Barta's bound for the Heisenberg model on a 16-site fragment of the body-centred cubic lattice

For 16 spins 1/2, H = Σ Sᵢ·Sⱼ over 32 bonds: 1–3, 1–4, 1–5, 1–6, 2–5, 2–6, 2–7, 2–8, 3–9, 3–10, 4–10, 4–11, 5–9, 5–10, 5–12, 5–13, 6–10, 6–11, 6–13, 6–14, 7–12, 7–13, 8–13, 8–14, 9–15, 10–15, 10–16, 11–16, 12–15, 13–15, 13–16, 14–16. Bound the lowest energy E with total Sᶻ = 0, and the step from E to the lowest energy with Sᶻ = 1.

Bounds are rounded outwards (lower ones down, upper ones up) unless marked “about”. Errors and the step's range come from the printed bounds.

Rotating the sublattice {1,2,9…14} by π about z (Marshall) makes every exchange element −1/2, so E ≥ min Hψ/ψ for any ψ > 0 on the 12,870 configurations with 8 spins down. By Lieb–Mattis the ground state has spin (8 − 8)/2 = 0, so E is its energy. If a counts antiparallel bonds, ψ = 1 has Hψ/ψ = 8 − a. As a is at most 32 and averages 32×2×8×8/(16×15) = 256/15, −24 ≤ E ≤ −9.066.

Take ψ = tᵃ with t = 1.2. Exchanging an antiparallel bond's spins adds −½t^(the change in a) to the diagonal energy. The worst configuration at 11 of the 21 values of a:
a | configurations | down spins of the worst | Hψ/ψ
32 | 2 | {1,2,9…14} | −8 − ½(4t⁻⁴ + 8t⁻⁵ + 8t⁻⁷ + 8t⁻⁸ + 4t⁻¹⁰) ≥ −12.942
27 | 16 | {2,3,9…14} | −5.5 − ½(t⁵ + t⁻² + 3t⁻³ + 2t⁻⁴ + 8t⁻⁵ + 6t⁻⁶ + 2t⁻⁷ + 4t⁻⁸) ≥ −11.799
25 | 48 | {1,2,6,9…13} | −4.5 − ½(t⁷ + 2t⁻¹ + t⁻² + 4t⁻³ + 4t⁻⁴ + 5t⁻⁵ + 4t⁻⁶ + 2t⁻⁷ + 2t⁻⁸) ≥ −11.781
23 | 144 | {1,6…12} | −3.5 − ½(t² + 3t + 1 + 4t⁻¹ + 4t⁻² + 5t⁻³ + 3t⁻⁴ + 2t⁻⁵) ≥ −12.148
21 | 464 | {1,6,7,9,10,11,12,14} | −2.5 − ½(t⁶ + t⁴ + t³ + t² + t + 4t⁻¹ + 2t⁻² + 4t⁻³ + 4t⁻⁴ + 2t⁻⁵) ≥ −12.099
19 | 1344 | {2,4,5,9,10,11,12,14} | −1.5 − ½(t⁸ + t⁴ + t³ + 2 + 7t⁻¹ + 5t⁻² + 2t⁻³) ≥ −11.783
17 | 2224 | {1,2,5,6,9,11,12,13} | −0.5 − ½(t⁸ + t⁶ + t⁵ + 4t + 3 + 4t⁻¹ + 2t⁻² + t⁻³) ≥ −11.938
15 | 1616 | {1,2,4,5,8,9,11,12} | 0.5 − ½(2t⁶ + t⁵ + 2t³ + 3t² + 5t + 2) ≥ −11.619
13 | 464 | {1,2,4,5,7,9,11,12} | 1.5 − ½(2t⁶ + 2t⁵ + 3t³ + 2t² + 3t + 1) ≥ −10.307
11 | 80 | {1…6,9,10} | 2.5 − ½(2t⁶ + t⁵ + 2t⁴ + 4t³ + t² + t) ≥ −8.580
8 | 4 | {1,3,4,5,9,10,12,15} | 4 − ½(6t⁶ + 2t⁴) ≥ −7.032
The other values of a give at least −12.772, so E ≥ −12.942.

For comparison, H is the sum of the stars of 3, 4 and 6 bonds around {1,2,9…14}, with the minima −(3 + 2)/4, −(4 + 2)/4 and −(6 + 2)/4, so E ≥ −4×1.25 − 2×1.5 − 2×2 = −12.

The eigenvector certifies −11.16196 ≤ E ≤ −11.16195. Barta's and Rayleigh's bounds, each optimized, with parameters counted after symmetry and errors relative to that upper end:
  tᵃ (1 parameter): −12.870 (15%) and −10.773 (3.5%)
  a factor per bond (5 parameters): −12.136 (8.7%) and −10.985 (1.6%)
  + pairs at distance 2 (14 parameters, 0.2 s): −11.784 (5.6%) and −11.055 (0.96%)
  + all pairs (18 parameters, 0.2 s): −11.670 (4.6%) and −11.082 (0.72%)
Rayleigh's best t is about 1.264, and at its unrounded value Barta's bound is about −15.2.

With 7 spins down, such functions give [−11.224, −10.6]. So by them alone the singlet–triplet gap lies between −11.224 + 11.082 = −0.142 and −10.6 + 11.67 = 1.07, which doesn't even show its sign. That sector's eigenvector certifies [−10.63729, −10.63728], and the two eigenvectors narrow the difference to [0.52466, 0.52468].